Raising a lower bound a few operators at a time: the out-of-plane π and unpaired electrons of triplet diazomethane with its N2–N3 bond stretched to 1.60 Å

Triplet diazomethane (CH₂N₂, SMILES C=[N+]=[N-], with its heavy atoms numbered from the left), with its N2–N3 bond stretched from 1.21 to 1.60 Å. It lies in the xy plane. Bond lengths in Å: C–N2 1.30. We keep 4 electrons in 4 atom-centred combinations of ROHF/cc-pVDZ orbitals of the triplet, and freeze the other 18. They are 1 = pz(C), 2 = pz(N2), 3 = p(N3), 4 = pz(N3).

Let a_p and b_p remove an up and a down electron from orbital p, and E_pq = a_p†a_q + b_p†b_q. Then H = Σ h_pq E_pq + ½ Σ (pq|rs) (E_pq E_rs − δ_qr E_ps) is defined by these rounded integrals, with h_pq = h_qp and (pq|rs) = (qp|rs) = (rs|pq). Any others are set to zero. That can drop small repulsion integrals, apart from their mean field, which we add to h. With that and the rounding, this H is only a model of the active space. Energies are in millihartree.
h11 = −1116, h22 = −1474, h33 = −1636, h44 = −1651, h12 = −142, h14 = 8, h24 = −66
(11|11) = 604, (11|22) = 352, (11|33) = 197, (11|44) = 190, (22|22) = 726, (22|33) = 312, (22|44) = 302, (33|33) = 685, (33|44) = 629, (44|44) = 715
(12|12) = 7, (23|23) = 2, (24|24) = 2, (34|34) = 35
(11|12) = −10, (11|14) = 2, (11|24) = −4, (22|12) = −15, (22|24) = −7, (33|12) = −3, (33|24) = −6, (44|12) = −2, (44|24) = −6

E₀ is the lowest energy of this finite-basis H for 4 electrons with total spin 1. ⟨H⟩ is linear in the moments γ_pq = ⟨E_pq⟩ and Γ(pq|rs) = ⟨E_pq E_rs⟩ − δ_qr γ_ps, the spin-free one- and two-electron reduced density matrices (RDMs). As H is real, we can take the state to be real, with γ_pq = γ_qp and Γ(pq|rs) = Γ(rs|pq) = Γ(qp|sr). Minimizing ⟨H⟩ over all values of the moments that meet a chosen set of necessary conditions is a semidefinite program, and gives a lower bound (the variational 2-RDM method, or bootstrap).

Our operators are the excitations E_pq, the triplet excitations M_pq = √6 b_p†a_q, the singlet pairs S_pq = b_q a_p + b_p a_q, the triplet pairs T_pq = √6 a_q a_p, the hole pairs S† and T†, and c_p = √2 a_p and c†. The square roots only clear fractions. Averaging a state over all directions of its spin leaves γ and Γ unchanged, so we always do so, for trial states too. Then γ and Γ determine the averages of our operators' products. Normal ordering gives
⟨E_pq†E_rs⟩ = δ_pr γ_qs + Γ(qp|rs)
⟨M_pq†M_rs⟩ = 3δ_pr γ_qs − Γ(qp|rs) − 2Γ(qs|rp)
⟨S_pq†S_rs⟩ = Γ(pr|qs) + Γ(ps|qr)
⟨T_pq†T_rs⟩ = Γ(pr|qs) − Γ(ps|qr)
⟨c_p†c_q⟩ = γ_pq
For holes, add 2δ_pq w_rs + 2δ_rs w_pq − δ_ps w_rq − δ_rq w_ps to each Γ(pq|rs), where w = δ − γ.

The N-representability conditions that we impose are:
- Sum rules, two for the number of electrons and one for the total spin: R = Σ γ_pp − 4, R_pq = Σ_r Γ(pq|rr) − 3γ_pq and V = Σ Γ(pq|qp) + 4 are zero.
- Box bounds: 0 ≤ γ_pp ≤ 2, 0 ≤ Γ(pp|qq) ≤ 4, and any other γ is within ±1 and Γ within ±2.
- ⟨A†A⟩ ≥ 0 for each single operator A above.
- The square O†O has ⟨O†O⟩ ≥ 0 for every real combination O of the operators in a chosen basis, so that their moment matrix ⟨A†B⟩ is positive semidefinite. It has a block for each type of operator, and the constant 1 counts as type E. Complete blocks give the P (S, T), Q (S†, T†) and G (E, M) conditions.

This H is small enough to diagonalize, so we do that first. To make a trial state, we take the main kets of the exact lowest state, and optimize and round their amplitudes. This trial state, which we don't normalize, gives an upper bound. In its kets, pq creates the singlet pair a_p†b_q† + a_q†b_p†, pp creates a_p†b_p†, and a lone p creates a_p†.
ψ = 50|12 3 4⟩ + 39|22 3 4⟩ + 28|11 3 4⟩ + 10|44 1 3⟩ + 9|22 1 3⟩ + 8|44 2 3⟩ + 6|24 1 3⟩ − 5|11 2 3⟩
Its energy is U ≈ −4142.491, and its correlation energy, counted from the determinant of its most occupied natural orbitals, is 35. The orbitals hold 0.91, 1.09, 1.00 and 1.01 electrons, each rounded separately. By the gap we mean U minus the lower bound, and by a gain or loss a rise or fall of the lower bound. We also solve with complete blocks beforehand, and use that bound and E₀ to judge our progress and decide when to stop.

We start with these operators in the basis:
Complete blocks: S†, T†
The bound is then −4732.

At each step we look for single operators or small groups that would rule out the current minimizer, and shortlist them, mainly by cheap estimates that use ψ. We try each candidate by solving again, and keep the one that raises the bound most per operator. Those that we show or work through are picked afterwards: the winner, and a sample that favours large gains and violations. Choices are made before rounding, and ties or very near ties are broken arbitrarily. Gains, losses and computed bounds follow from the rounded gaps, so a very small gain or loss shows as zero. Moments, matrix entries, weights and other diagnostics are each rounded from unrounded values, so they can disagree in the last digits, or show as zero when small. Numbers are computed in floating point unless they are called proved. Proved bounds are rounded outwards, and the windows between them come from the printed numbers, as do percentages. By the minimizer we mean the optimal moments, taken near their analytic centre if they aren't unique.

The dual solution is a certificate: it writes ⟨H⟩ as the bound plus nonnegative terms, such as weighted squares. A term's slack is its value in ψ, so the slacks add up to the gap and show where the bound, or ψ, falls short. In a tight certificate, an operator's square can therefore have a large weight only if the operator nearly annihilates ψ. A certificate's split into squares isn't unique, so squares that we quote in different places can come from different splits. In tables, O combines the new operators, and perhaps some already in the basis, so that its square has a negative average at the minimizer.

Step 1. The gap is 590. We try 22 candidates, and show 9.
Terms with most slack, taking at most one from each block: the square of T34† + 0.05 T13† − 0.05 T23† with weight 154 has 303; the square of S12† − 0.69 S11† − 0.47 S22† + 0.15 S14† + … with weight 57 has 240.
The off-diagonal moments that lower the minimizer's energy most, relative to ψ, are γ12 = 1.00 (0.88 in ψ; coefficient −284 in ⟨H⟩, counting every term with this moment).
add | O | ⟨O†O⟩ | in ψ | gain
E11, E12 | E11 − E12 | −2.0 | 0.37 | 165
E11, E33 | E11 − E33 | −1.0 | 0.29 | 26
E22, E33 | E22 − E33 | −0.94 | 0.30 | 27
E22, E44 | E22 − E44 | −1.0 | 0.38 | 23
M41, M42 | M41 − M42 | −5.9 | 0.36 | 43
S11, S12 | S11 − S12 | −3.9 | 0.31 | 319
S11, S12, S22 | S12 − 0.7 S11 − 0.7 S22 | −5.5 | 0.03 | 328
S12, S22 | S12 − S22 | −3.9 | 0.13 | 294
T12, T24 | T12 − 0.3 T24 | −0.14 | 0.044 | 8
We keep S11 and S12. To see why S11 and S12 go together, note that S11|11 3 4⟩ = S12|12 3 4⟩. These kets have amplitudes 28 and 50 in ψ, so they cancel in S11 − 0.56 S12. Its square averages to 0.0053 in ψ, against 0.39 for S11 alone. The new certificate has S12 in the square of S11 − 0.9 S12, with weight 95.

Step 2. The gap is 271.0. We try 22 candidates, and show 9.
Slack in each block or other part of the certificate, leaving out any that rounds to zero: box bounds 25, single operators 37, S 18, S† 102, T† 89.
Terms with most slack: the square of S22† − 0.92 S12† − 0.28 S11† − 0.26 S14† + … with weight 46 has 96; the square of T34† − 0.31 T23† + 0.04 T13† with weight 44 has 85; 64Γ(22|22) has 25.
(a) The minimizer has Γ(14|42) = −1.57 (−0.45 in ψ; coefficient 0 in ⟨H⟩), Γ(11|44) = 1.70 (0.90 in ψ), Γ(12|44) = 0.47 (0.88 in ψ; coefficient −4 in ⟨H⟩), γ11 = 0.99, γ12 = 0.25, γ22 = 1.00, Γ(14|41) = −0.49, Γ(22|44) = 1.04 and Γ(24|42) = 0.39. For O = M41 − 0.8 M42,
⟨O†O⟩ = [3γ11 − 2Γ(11|44) − Γ(14|41)] + 0.64[3γ22 − 2Γ(22|44) − Γ(24|42)] − 1.6[3γ12 − 2Γ(12|44) − Γ(14|42)] = 0.06 + 0.34 − 2.21 = −1.81, against 0.34 in ψ.
Adding M41 and M42 gains 1.1. The new minimizer satisfies this square mainly by moving Γ(12|44) from 0.47 to 0.90.
(b) The minimizer has Γ(22|33) = 1.82 (1.09 in ψ), Γ(33|44) = 0.18 (1.01 in ψ), Γ(22|22) = 0 (0.39 in ψ), γ33 = 1.04, γ44 = 0.97, Γ(33|33) = 0.08 and Γ(44|44) = 0. For O = E22 − 0.8 E33 − 0.5 E44,
⟨O†O⟩ = [γ22 + Γ(22|22)] + 0.64[γ33 + Γ(33|33)] + 0.25[γ44 + Γ(44|44)] − 1.6Γ(22|33) − Γ(22|44) + 0.8Γ(33|44) = 1.00 + 0.72 + 0.24 − 2.91 − 1.04 + 0.14 = −1.85, against 0.37 in ψ.
Adding E22, E33 and E44 gains 113.8.
(c) The minimizer has Γ(14|42) = −1.57 (−0.45 in ψ; coefficient 0 in ⟨H⟩) and Γ(11|44) = 1.70 (0.90 in ψ). For A = M41, B = M42 and C = M44,
⟨A†A⟩ = 3γ11 − 2Γ(11|44) − Γ(14|41) = 0.06
⟨A†B⟩ = 3γ12 − 2Γ(12|44) − Γ(14|42) = 1.38, ⟨B†B⟩ = 3γ22 − 2Γ(22|44) − Γ(24|42) = 0.52
⟨A†C⟩ = 3γ14 − 3Γ(14|44) = −0.56, ⟨B†C⟩ = 3γ24 − 3Γ(24|44) = 0.61, ⟨C†C⟩ = 3γ44 − 3Γ(44|44) = 2.92
So O = A − 0.9B + 0.3C has ⟨O†O⟩ = −2.4, against 0.34 in ψ.
Adding M41, M42 and M44 gains 1.2.
Gains from other candidates: E11, E22 and E33 → 46.6; E14 and E24 → 0.7; S14, S22 and S24 → 13.9; S22 → 8.7; S44 → 1.8; T12 and T14 → 9.4.
We keep E22, E33 and E44. Note that E33|12 3 4⟩ = E22|12 3 4⟩. So this ket of ψ is annihilated by E33 − E22. Its square averages to 0.30 in ψ, against 1.0 for E33 alone. The new certificate has E22 in the square of E22 − 0.57 E33 − 0.55 E44, with weight 135.

Step 3. The gap is 157.2. We try 22 candidates, and show 13.
Terms with most slack: the square of E22 − 0.57 E33 − 0.55 E44 with weight 135 has 44; the square of T34† − 0.77 T23† + 0.17 T13† with weight 16 has 43; the square of S14† + 0.9 S12† − 0.72 S22† − 0.56 S24† + … with weight 11 has 34.
(a) The minimizer has γ14 = −0.66 (0.01 in ψ; coefficient 16 in ⟨H⟩), Γ(13|34) = −0.27 (0.08 in ψ; coefficient 0 in ⟨H⟩), Γ(13|31) = −0.97 (−0.50 in ψ; coefficient 0 in ⟨H⟩), γ11 = 0.97, γ44 = 0.98 and Γ(34|43) = −0.90. For O = E31 + E34,
⟨O†O⟩ = [γ11 + Γ(13|31)] + [γ44 + Γ(34|43)] + 2[γ14 + Γ(13|34)] = 0.00 + 0.08 − 1.86 = −1.78, against 0.60 in ψ.
Adding E31 and E34 gains 18.4, though neither helps alone.
(b) The minimizer has Γ(12|24) = 1.33 (0.17 in ψ; coefficient 0 in ⟨H⟩), Γ(14|22) = −0.89 (−0.07 in ψ; coefficient 0 in ⟨H⟩), Γ(11|22) = 0.64, Γ(12|21) = 0.64, Γ(22|44) = 1.07 and Γ(24|42) = −0.13. For O = T12 − 0.8 T24,
⟨O†O⟩ = [Γ(11|22) − Γ(12|21)] + 0.64[Γ(22|44) − Γ(24|42)] − 1.6[Γ(12|24) − Γ(14|22)] = 0.00 + 0.77 − 3.55 = −2.78, against 0.62 in ψ.
Adding T12 and T24 gains 42.8.
(c) The minimizer has Γ(12|41) = −1.17 (−0.08 in ψ; coefficient 0 in ⟨H⟩), Γ(11|24) = 0.69 (0.18 in ψ; coefficient −8 in ⟨H⟩), Γ(11|44) = 0.95 and Γ(14|41) = 0.06. For O = T12 − 0.8 T14,
⟨O†O⟩ = [Γ(11|22) − Γ(12|21)] + 0.64[Γ(11|44) − Γ(14|41)] − 1.6[Γ(11|24) − Γ(12|41)] = 0.00 + 0.57 − 2.98 = −2.41, against 0.58 in ψ.
Adding T12 and T14 gains 54.9.
Gains from other candidates: the constant → 19.5; E14 → 9.1; E21 → 23.1; E24 → 19.6; E31, E32 and E34 → 40.7; S14 and S22 → 29.8; S22 → 15.2; S24 and S44 → 14.4; S44 → 4.4; c1, c2 and c4 → 23.0.
We keep T12 and T14. Note that T12|22 1 3⟩ = T14|12 3 4⟩. These kets have amplitudes 9 and 50 in ψ, so they cancel in T12 − 0.18 T14. Its square averages to 0.0068 in ψ, against 0.052 for T12 alone. The new certificate has T14 in the square of T12 − 0.32 T14, with weight 64.

Step 4. The gap is 102.3. We try 22 candidates, and show 11.
Terms with most slack: the square of E22 − 0.58 E33 − 0.48 E44 with weight 150 has 49; the square of T34† + 0.62 T13† − 0.42 T23† with weight 4.7 has 16.
(a) The minimizer has Γ(12|22) = 0.93 (0.51 in ψ; coefficient −30 in ⟨H⟩), Γ(11|22) = 0.54, Γ(12|21) = 0.35 and Γ(22|22) = 0.21. For O = S22 − 0.9 S12,
⟨O†O⟩ = 2Γ(22|22) + 0.81[Γ(11|22) + Γ(12|21)] − 3.6Γ(12|22) = 0.42 + 0.72 − 3.35 = −2.21, against 0.07 in ψ.
Adding S22 gains 16.1.
(b) The minimizer has γ24 = 0.56 (0.20 in ψ; coefficient −132 in ⟨H⟩), γ14 = −0.32 (0.01 in ψ; coefficient 16 in ⟨H⟩), γ11 = 0.89, γ12 = 0.74, γ22 = 1.00 and γ44 = 0.99. For O = c1 − c2 + 0.8 c4,
⟨O†O⟩ = γ11 + γ22 + 0.64γ44 − 2γ12 + 1.6γ14 − 1.6γ24 = 0.89 + 1.00 + 0.63 − 1.48 − 0.51 − 0.90 = −0.37, against 0.58 in ψ.
Adding c1, c2 and c4 gains 1.2.
(c) For O = E21 − E22,
⟨O†O⟩ = [γ11 + Γ(12|21)] + [γ22 + Γ(22|22)] − 2[γ12 + Γ(12|22)] = 1.24 + 1.21 − 3.34 = −0.89, against 0.28 in ψ.
Adding E21 gains 21.1.
Gains from other candidates: the constant → 8.6; M12 and M22 → 3.2; M12, M22 and M44 → 5.1; M31 and M32 → 0.3; M31, M32 and M34 → 2.6; M41 and M42 → 0.2; S44 → 0.4; T24 → 9.3.
We keep E21, which moves an electron from pz(C) to pz(N2). The operator E21 − 0.9 E22 takes an electron from the antibonding combination of pz(C) and pz(N2), φ1 − 0.9φ2 (where φ_p is orbital p), which holds only 0.12 electrons. So its square averages to only 0.27 in ψ, against 1.6 for E21 alone. The new certificate has E21 in the square of E22 − 0.55 E33 − 0.46 E44 − 0.12 E21, with weight 148.

Step 5. The gap is 81.2. We try 22 candidates, and show 9.
Slack by part: box bounds 1, single operators 7, E 34, S 3, S† 13, T 6, T† 17.
(a) The minimizer has Γ(33|44) = 0.86 (1.01 in ψ), γ33 = 1.09 (1.00 in ψ), γ44 = 0.998, Γ(33|33) = 0.19 and Γ(44|44) = 0. For O = E44 + 0.7 E33 − 1.7,
⟨O†O⟩ = [γ44 + Γ(44|44)] + 0.49[γ33 + Γ(33|33)] + 2.89 + 1.4Γ(33|44) − 3.4γ44 − 2.38γ33 = 1.00 + 0.63 + 2.89 + 1.20 − 3.39 − 2.59 = −0.26, against 0.033 in ψ.
Adding the constant gains 22.8.
(b) The minimizer has Γ(14|44) = −0.47 (0.08 in ψ; coefficient 0 in ⟨H⟩), Γ(11|44) = 1.13 and Γ(14|41) = −0.93. For O = S44 + 0.9 S14,
⟨O†O⟩ = 2Γ(44|44) + 0.81[Γ(11|44) + Γ(14|41)] + 3.6Γ(14|44) = 0.00 + 0.16 − 1.69 = −1.53, against 0.63 in ψ.
Adding S14 and S44 gains 5.7, and separately they gain 2.2 and 0.1.
(c) The minimizer has Γ(12|24) = 1.15 (0.17 in ψ; coefficient 0 in ⟨H⟩), Γ(24|42) = 0.91 (−0.41 in ψ; coefficient 2 in ⟨H⟩), Γ(14|22) = −0.45 (−0.07 in ψ; coefficient 0 in ⟨H⟩), Γ(11|22) = 0.50, Γ(12|21) = 0.14 and Γ(22|44) = 1.01. For O = T24 − 0.9 T12,
⟨O†O⟩ = [Γ(22|44) − Γ(24|42)] + 0.81[Γ(11|22) − Γ(12|21)] − 1.8[Γ(12|24) − Γ(14|22)] = 0.10 + 0.29 − 2.88 = −2.49, against 1.1 in ψ.
Adding T24 gains 5.2.
Gains from other candidates: E11 → 22.8; E12 → 10.6; E42 → 7.8; M21, M22 and M24 → 1.5; M24 and M44 → 0.8; S24 and S44 → 11.0.
We keep the constant.

Step 6. The gap is 58.4. We try 22 candidates, and show 12.
Slack by part: single operators 3, E 11, S† 14, T 8, T† 22.
Terms with most slack: the square of T34† + 0.71 T13† − 0.5 T23† with weight 2.8 has 11; the square of S14† − 0.86 S11† + 0.54 S22† + 0.16 S33† + … with weight 9.3 has 11; the square of E44 + 0.87 E33 − 0.65 E22 − 1.47 + … with weight 108 has 9.
(a) The minimizer has Γ(14|14) = 0.07 (−0.01 in ψ; coefficient 0 in ⟨H⟩), Γ(14|24) = −0.09 (0.00 in ψ; coefficient 0 in ⟨H⟩), Γ(12|21) = 0.26 (0.66 in ψ; coefficient 7 in ⟨H⟩), Γ(11|11) = 0.15, Γ(11|12) = 0.28, Γ(11|22) = 0.77 and Γ(44|44) = 0.02. For O = S44 − 0.9 S11 + 0.6 S12,
⟨O†O⟩ = 2Γ(44|44) + 1.62Γ(11|11) + 0.36[Γ(11|22) + Γ(12|21)] − 3.6Γ(14|14) + 2.4Γ(14|24) − 2.16Γ(11|12) = 0.04 + 0.24 + 0.37 − 0.25 − 0.22 − 0.60 = −0.42, against 0.13 in ψ.
Adding S44 gains 0.6.
(b) The minimizer has Γ(12|24) = 1.26 (0.17 in ψ; coefficient 0 in ⟨H⟩), Γ(14|22) = −0.45 (−0.07 in ψ; coefficient 0 in ⟨H⟩), Γ(24|42) = 0.35 (−0.41 in ψ; coefficient 2 in ⟨H⟩) and Γ(22|44) = 0.98. For O = T12 − T24,
⟨O†O⟩ = [Γ(11|22) − Γ(12|21)] + [Γ(22|44) − Γ(24|42)] − 2[Γ(12|24) − Γ(14|22)] = 0.51 + 0.63 − 3.42 = −2.28, against 1.1 in ψ.
Adding T24 gains 18.6.
(c) The minimizer has Γ(24|44) = 0.61 (0.11 in ψ; coefficient −12 in ⟨H⟩). For O = S44 − 0.6 S24,
⟨O†O⟩ = 2Γ(44|44) + 0.36[Γ(22|44) + Γ(24|42)] − 2.4Γ(24|44) = 0.04 + 0.48 − 1.46 = −0.94, against 0.045 in ψ.
Adding S24 and S44 gains 14.3, and separately they gain 7.3 and 0.6.
Gains from other candidates: E12 → 5.0; E14 → 6.3; E31, E32 and E34 → 11.7; E41 → 11.4; M21 and M24 → 1.3; S14 → 5.3; S22 → 4.1; S24 → 7.3; c1, c2 and c4 → 6.3.
We keep T24, which takes a triplet pair from pz(N2) and pz(N3).

Step 7. The gap is 39.8. We try 21 candidates, and show 12.
(a) The minimizer has Γ(24|44) = 0.54 (0.11 in ψ; coefficient −12 in ⟨H⟩), γ24 = 0.55 (0.20 in ψ; coefficient −132 in ⟨H⟩), Γ(24|42) = −0.74 (−0.41 in ψ; coefficient 2 in ⟨H⟩), γ22 = 1.04, γ44 = 1.01 and Γ(44|44) = 0.01. For O = E42 − 0.7 E44,
⟨O†O⟩ = [γ22 + Γ(24|42)] + 0.49[γ44 + Γ(44|44)] − 1.4[γ24 + Γ(24|44)] = 0.30 + 0.50 − 1.53 = −0.73, against 0.75 in ψ.
Adding E42 gains 4.7.
(b) The minimizer has Γ(11|14) = 0.083 (0.01 in ψ; coefficient 4 in ⟨H⟩), Γ(12|41) = −0.36 (−0.08 in ψ; coefficient 0 in ⟨H⟩), Γ(11|11) = 0.154 (0.20 in ψ), Γ(11|12) = 0.297, Γ(11|22) = 0.78, Γ(11|24) = 0.37, Γ(11|44) = 0.98, Γ(12|21) = 0.37 and Γ(14|41) = −0.78. For O = S11 − 0.6 S14 − 0.5 S12,
⟨O†O⟩ = 2Γ(11|11) + 0.36[Γ(11|44) + Γ(14|41)] + 0.25[Γ(11|22) + Γ(12|21)] − 2.4Γ(11|14) − 2Γ(11|12) + 0.6[Γ(11|24) + Γ(12|41)] = 0.308 + 0.072 + 0.288 − 0.199 − 0.594 + 0.006 = −0.119, against 0.17 in ψ.
Adding S14 gains 0.2.
(c) The minimizer has Γ(22|24) = 0.42 (0.11 in ψ; coefficient −14 in ⟨H⟩), Γ(22|22) = 0.23 and Γ(22|44) = 1.01. For O = S24 − 0.9 S22,
⟨O†O⟩ = [Γ(22|44) + Γ(24|42)] + 1.62Γ(22|22) − 3.6Γ(22|24) = 0.27 + 0.37 − 1.51 = −0.87, against 0.91 in ψ.
Adding S22 and S24 gains 14.4, and separately they gain 2.5 and 0.7.
Gains from other candidates: E12 → 2.7; E41 → 0.5; M11, M12 and M33 → 0.2; M31 and M32 → 0.2; S14 and S24 → 0.9; S22, S24 and S44 → 19.3; S24 → 0.7; S24 and S44 → 5.8; T13 and T23 → 0.3.
We keep S22 and S24. The operator S22 − 1.1 S12 takes an electron from the antibonding combination of pz(N2) and pz(C), φ2 − 1.1φ1, which holds only 0.12 electrons. So its square averages to only 0.21 in ψ, against 0.78 for S22 alone. The new certificate has S22 in the square of S22 − 0.68 S12 − 0.25 S24 + 0.08 S11, with weight 50.

Step 8. The gap is 25.40. We try 16 candidates, and show 9.
Terms with most slack: the square of T12 − 0.26 T24 − 0.23 T14 with weight 38 has 6; the square of E44 + 0.88 E33 + 0.11 E22 − 1.96 + … with weight 195 has 6.
(a) The minimizer has Γ(24|44) = 0.43 (0.11 in ψ; coefficient −12 in ⟨H⟩) and γ24 = 0.49 (0.20 in ψ; coefficient −132 in ⟨H⟩). For A = E44, B = E33 and C = E42,
⟨A†A⟩ = γ44 + Γ(44|44) = 1.00
⟨A†B⟩ = Γ(33|44) = 1.00, ⟨B†B⟩ = γ33 + Γ(33|33) = 1.00
⟨A†C⟩ = γ24 + Γ(24|44) = 0.93, ⟨B†C⟩ = Γ(24|33) = 0.29, ⟨C†C⟩ = γ22 + Γ(24|42) = 1.36
So O = A − 0.7B − 0.5C has ⟨O†O⟩ = −0.30, against 0.12 in ψ.
Adding E42 gains 4.86.
(b) The minimizer has Γ(11|24) = 0.47 (0.18 in ψ; coefficient −8 in ⟨H⟩) and Γ(14|41) = −0.83 (−0.56 in ψ; coefficient 0 in ⟨H⟩). For A = S11, B = S14 and C = S12,
⟨A†A⟩ = 2Γ(11|11) = 0.339
⟨A†B⟩ = 2Γ(11|14) = 0.051, ⟨B†B⟩ = Γ(11|44) + Γ(14|41) = 0.116
⟨A†C⟩ = 2Γ(11|12) = 0.613, ⟨B†C⟩ = Γ(11|24) + Γ(12|41) = 0.231, ⟨C†C⟩ = Γ(11|22) + Γ(12|21) = 1.20
So O = A + 0.7B − 0.6C has ⟨O†O⟩ = −0.030, against 0.12 in ψ.
Adding S14 gains 0.13.
(c) The minimizer has Γ(24|44) = 0.43 (0.11 in ψ; coefficient −12 in ⟨H⟩), Γ(22|44) = 1.05, Γ(24|42) = 0.28 and Γ(44|44) = 0.00. For O = S44 − 0.5 S24,
⟨O†O⟩ = 2Γ(44|44) + 0.25[Γ(22|44) + Γ(24|42)] − 2Γ(24|44) = 0.00 + 0.33 − 0.86 = −0.53, against 0.018 in ψ.
Adding S44 gains 4.86.
Gains from other candidates: E12 → 0.26; E13 and E23 → 0.17; E23 and E43 → 0.73; E32 and E34 → 5.47; M14, M24 and M44 → 2.48; S33 → 0.06.
We keep E42, which moves an electron from pz(N2) to pz(N3).

Step 9. The gap is 20.54. We try 15 candidates, and show 7.
add | O | ⟨O†O⟩ | in ψ | gain
E24 | E33 + 0.8 E44 − 0.5 E22 + 0.4 E24 − 1.4 | −0.14 | 0.11 | 9.69
E31, E32, E34 | E32 − E34 − 0.5 E31 | −1.5 | 0.13 | 6.52
E32, E34 | E34 − 0.9 E32 | −1.0 | 0.29 | 5.28
M11, M41, M42 | M42 − 0.7 M41 + 0.3 M11 | −0.053 | 0.59 | 0.03
M41, M42, M44 | M42 − 0.7 M41 − 0.3 M44 | −0.057 | 0.43 | 0.06
S14 | S14 + 0.8 S11 − 0.6 S12 | −0.80 | 0.29 | 5.19
S33 | S33 + 0.9 S22 − 0.5 S12 − 0.4 S24 | −0.41 | 0.054 | 1.19
We keep E24, which moves an electron from pz(N3) to pz(N2).

Step 10. The gap is 10.85. We try 16 candidates, and show 10.
Terms with most slack: the square of S14† + 0.51 S22† + 0.46 S24† + 0.4 S33† + … with weight 9.1 has 2.4; the square of T24† + 0.67 T14† + 0.23 T12† with weight 9.0 has 2.3.
add | O | ⟨O†O⟩ | in ψ | gain
E14 | E14 + 0.8 E44 + 0.5 E24 − 0.2 E42 − 0.9 | −0.032 | 0.19 | 0.73
E31, E32 | E32 − 0.7 E31 | −0.36 | 0.17 | 1.16
E31, E32, E34 | E32 − 0.8 E34 − 0.6 E31 | −0.91 | 0.12 | 3.22
E32, E34 | E34 − 0.8 E32 | −0.43 | 0.21 | 2.03
E41 | E41 − 0.4 E42 + 0.2 E44 | −0.087 | 0.14 | 0.65
M14, M24 | M24 + 0.6 M14 | −0.078 | 0.36 | 0.04
M21, M22, M24 | M21 − 0.6 M22 + 0.5 M24 | −0.10 | 0.20 | 0.52
S13, S23, S34 | S23 − 0.8 S34 − 0.6 S13 | −0.81 | 0.12 | 3.04
S23, S34 | S34 − 0.8 S23 | −0.40 | 0.21 | 2.22
S44 | S11 + 0.9 S44 − 0.5 S12 | −0.34 | 0.040 | 0.32
We keep S23 and S34. Note that S34|44 1 3⟩ = S23|12 3 4⟩. These kets have amplitudes 10 and 50 in ψ, so they cancel in S34 − 0.2 S23. Its square averages to 0.0023 in ψ, against 0.024 for S34 alone. The new certificate has S23 in the square of S34 − 0.25 S23, with weight 17, and its cross terms with S23 supply −8.6 of the coefficient −12 of Γ(24|33) in ⟨H⟩.

Steps 11 to 13, showing only what we keep:
step | gap | add | O | ⟨O†O⟩ | in ψ | gain
11 | 8.63 | S13 | S13 − 0.6 S23 | −0.26 | 0.090 | 0.82
12 | 7.81 | E41 | E41 − 0.4 E42 | −0.16 | 0.11 | 1.51
13 | 6.30 | E14 | E14 + 0.9 E41 + 0.5 E24 − 0.4 E42 | −0.032 | 0.20 | 0.51

With 19 operators added, the bound is −4148.28 and the gap is 5.79. We stop here to keep the program small.

Gains from completing one block: E → 0.27; M → 3.41; S → 0.29; T → 0.00.
Completing every block, which gives all of P, Q and G, would leave a gap of 1.367. Adding the T1 and T2 conditions as well, ⟨O†O + OO†⟩ ≥ 0 for every cubic O, would leave 0.036.

To see which of the first 12 choices still matter, we take each out of the final basis in turn:
operators | gain when added | loss if removed now
S11, S12 | 319 | 39.0
E22, E33, E44 | 113.8 | 248.3
T12, T14 | 54.9 | 0.87
E21 | 21.1 | 0.01
1 | 22.8 | 31.1
T24 | 18.6 | 0.12
S22, S24 | 14.4 | 2.99
E42 | 4.86 | 9.64
E24 | 9.69 | 4.00
S23, S34 | 2.22 | 3.83
S13 | 0.82 | 1.63
E41 | 1.51 | 1.41

Every eigenstate is also stationary, with ⟨[H, E_pq]⟩ = 0, which is linear in the same moments.
This is what the most violated of these conditions would have gained at step 4, where the gap was 102.3 and our choice gained 21.1:
condition | value at the minimizer | gain
⟨[H, E12]⟩ = 0 | −148 | 7.1
⟨[H, E14]⟩ = 0 | −128 | 3.0
⟨[H, E24]⟩ = 0 | 116 | 1.0
Imposing them for all p and q gains 11.2 at that step, 0.02 with the final basis, and 0.000 with complete blocks.

For a proof in whole numbers, we take the conditions that we chose, and leave out operators or split blocks wherever that loses little. We then search for whole numbers near their sum-of-squares certificate for 10⟨H⟩, by lattice reduction and simulated annealing, having found nothing good enough for 4⟨H⟩. Each Gram matrix Z below is given by its lower triangle. It is positive semidefinite, since in Gaussian elimination every pivot is positive, and so Σ Z_AB ⟨A†B⟩ ≥ 0.

1: 6463
E44: −3294 1757
E33: −3106 1516 1551
E41: −99 124 −15 84
E24: −717 371 339 20 83
E42: 516 −309 −209 −57 −62 71
E14: −386 194 187 10 47 −32 30
Pivots: 6463, 78, 0.81, 13, 0.84, 0.07, 0.36

S11: 775
S12: −428 458
S22: 54 −346 455
S24: 36 40 −83 18
Pivots: 775, 222, 0.18, 0.11

S34: 204
S13: 17 94
S23: −66 −85 90
Pivots: 204, 93, 0.38

S22†: 624
S11†: −36 564
S12†: 286 393 430
S44†: 36 −5 6 269
S33†: 5 0 0 87 250
S14†: 0 96 75 −73 0 82
S24†: 143 −36 46 34 0 10 49
Pivots: 624, 562, 0.49, 125, 222, 11, 0.07

S34†: 324
S23†: 66 108
S13†: −17 85 84
Pivots: 324, 95, 0.35

T12: 325
T24: −86 23
Pivots: 325, 0.24

T12†: 315
T14†: 75 18
Pivots: 315, 0.14

Sum rules: −6100 R + 431 R11 − 60 R12 − 344 R14 + 1561 R22 − 380 R24 + 1361 R33 + 1369 R44 − 89 V
Subtract the averages of all these from 10⟨H⟩. For example, these coefficients of 10⟨H⟩ split as follows:
γ12: −2840 = −114 (E) − 2906 (S†) + 180 (sum rules)
γ24: −1320 = −1020 (E) − 990 (S†) − 450 (T†) + 1140 (sum rules)
Γ(11|12): −200 = −1712 (S) + 1572 (S†) − 60 (sum rules)
Γ(12|21): 70 = 458 (S) + 430 (S†) − 325 (T) − 315 (T†) − 178 (sum rules)
Γ(12|22): −300 = −1384 (S) + 1144 (S†) − 60 (sum rules)
Γ(12|33): −60 = −170 (S) + 170 (S†) − 60 (sum rules)
Γ(34|43): 350 = 204 (S) + 324 (S†) − 178 (sum rules)
The remainder is −41487 − 2Γ(12|12) + 102Γ(33|33) + 2Γ(34|34), which by the box bounds is at least −41495.
So E₀ ≥ −41495/10. The computed bound was −4148.28, so this shorter proof gives up 1.22.

With the trial state, we have proved −4149.50 ≤ E₀ ≤ −4142.49, a window of 7.01, or 20% of ψ's correlation energy. Our earlier diagonalization gave E₀ ≈ −4142.53, so the lower bound is off by 6.97 and the upper by 0.04.